Ground state of 11 particles with the Yukawa repulsion exp(−r)/r on a ring torus

11 identical classical particles lie on the torus (ρ − 2)² + z² = 1 (ρ is the distance from the z axis). Each of the 55 pairs adds v = exp(−r)/r, with r the straight-line distance. Enclose the lowest energy E₀ over all configurations.

Bounds are rounded outwards (lower ones down, upper ones up). Gaps come from the printed bounds, and shares of the gap are rounded so that they add up.

The tangent in r² at r = 4.45 gives v ≥ 0.0097758 − 0.00036115r² (rounded outwards). All points lie in a ball of squared radius 9, so Σ_pairs r² ≤ 1089, and E₀ ≥ 0.144. A regular 11-gon at ρ = 3 has the distances 1.69, 3.244, 4.534, 5.458, 5.939. Unrounded, they give v = 0.10911, 0.012027, 0.0023668, 0.00078108, 0.00044366, so E₀ ≤ 1.373.

The best of 600 numerical descents (point group C2), with its particles grouped by place on the meridian, and with distances and energies from the unrounded positions:
particles | ρ | z | azimuths φ (°) | nearest r | Σv within
5 | 2.31 to 2.76 | 0.65 to 0.95 | 0 100 172 238 302 | 2.04 to 2.18 | 0.116
1 | 3 | 0 | 40 | 2.154 | 0
5 | 2.31 to 2.76 | −0.95 to −0.65 | 80 139 203 268 341 | 2.04 to 2.18 | 0.116
Pairs between rows add 0.078 (1 with 2), 0.511 (1 with 3), 0.078 (2 with 3). The total, verified and rounded up, gives E₀ ≤ 0.899.

Let K(x, x′) = Σ_m K_m(s, s′) cos m(φ − φ′), s being the place on the meridian. If each K_m is a positive semidefinite form in a few functions of s, then Σ_ij K, with i = j included, is a sum of squares. Subtracting it and sharing the one-body terms among the pairs gives E₀ ≥ 55 min [v − 2K(x, x′) + W(x) + W(x′)] with W = −K(x, x)/10. With functions adapted to the trial configuration above, a semidefinite program picks K at sampled positions, and the minimum is then bounded rigorously on small cells that cover all positions. Its dual, the relaxed optimum, is a pair distribution that no configuration need have. The table gives its (uncertified) particle count and mean z in zones cut midway between the rows above, omitting zones with under 0.01 and merging neighbours whose means nearly coincide. Gaps are relative to 11a|v′(a)| = 1.86, with a = 2.16 the median nearest distance.
functions for m = 0, 1, … | relaxed optimum | lower bound | gap | seconds
3 1 1 | 0.26 at 0.5, 10.55 at −0.01, 0.19 at −0.52 | 0.396 | 27% | 4.4
4 2 2 1 | 1.38 at 0.9, 7.74 at 0.04, 1.88 at −0.84 | 0.667 | 12% | 4.3
6 4 3 2 2 1 | 5.53 at 0.8, 0.03 at −0.02, 5.44 at −0.82 | 0.871 | 1.5% | 4.7
8 7 5 4 3 3 2 1 | 5.49 at 0.84, 0.01 at 0.01, 5.5 at −0.84 | 0.878 | 1.1% | 6.7
10 9 8 7 6 5 4 3 3 2 1 1 | 5.5 at 0.84, 5.5 at −0.84 | 0.880 | 1.0% | 11

Of the best kernel's gap of 0.019 (with shares from unrounded values), 22% is the trial's Σ_ij K, led by m = 2 (11%), m = 4 (3%) and m = 3 (3%). Passing from sampled positions to whole cells loses 2%, and the rest is pairs above the minimum.

In all, 0.880 ≤ E₀ ≤ 0.899, a gap of 1.0% against the tangent's 41%.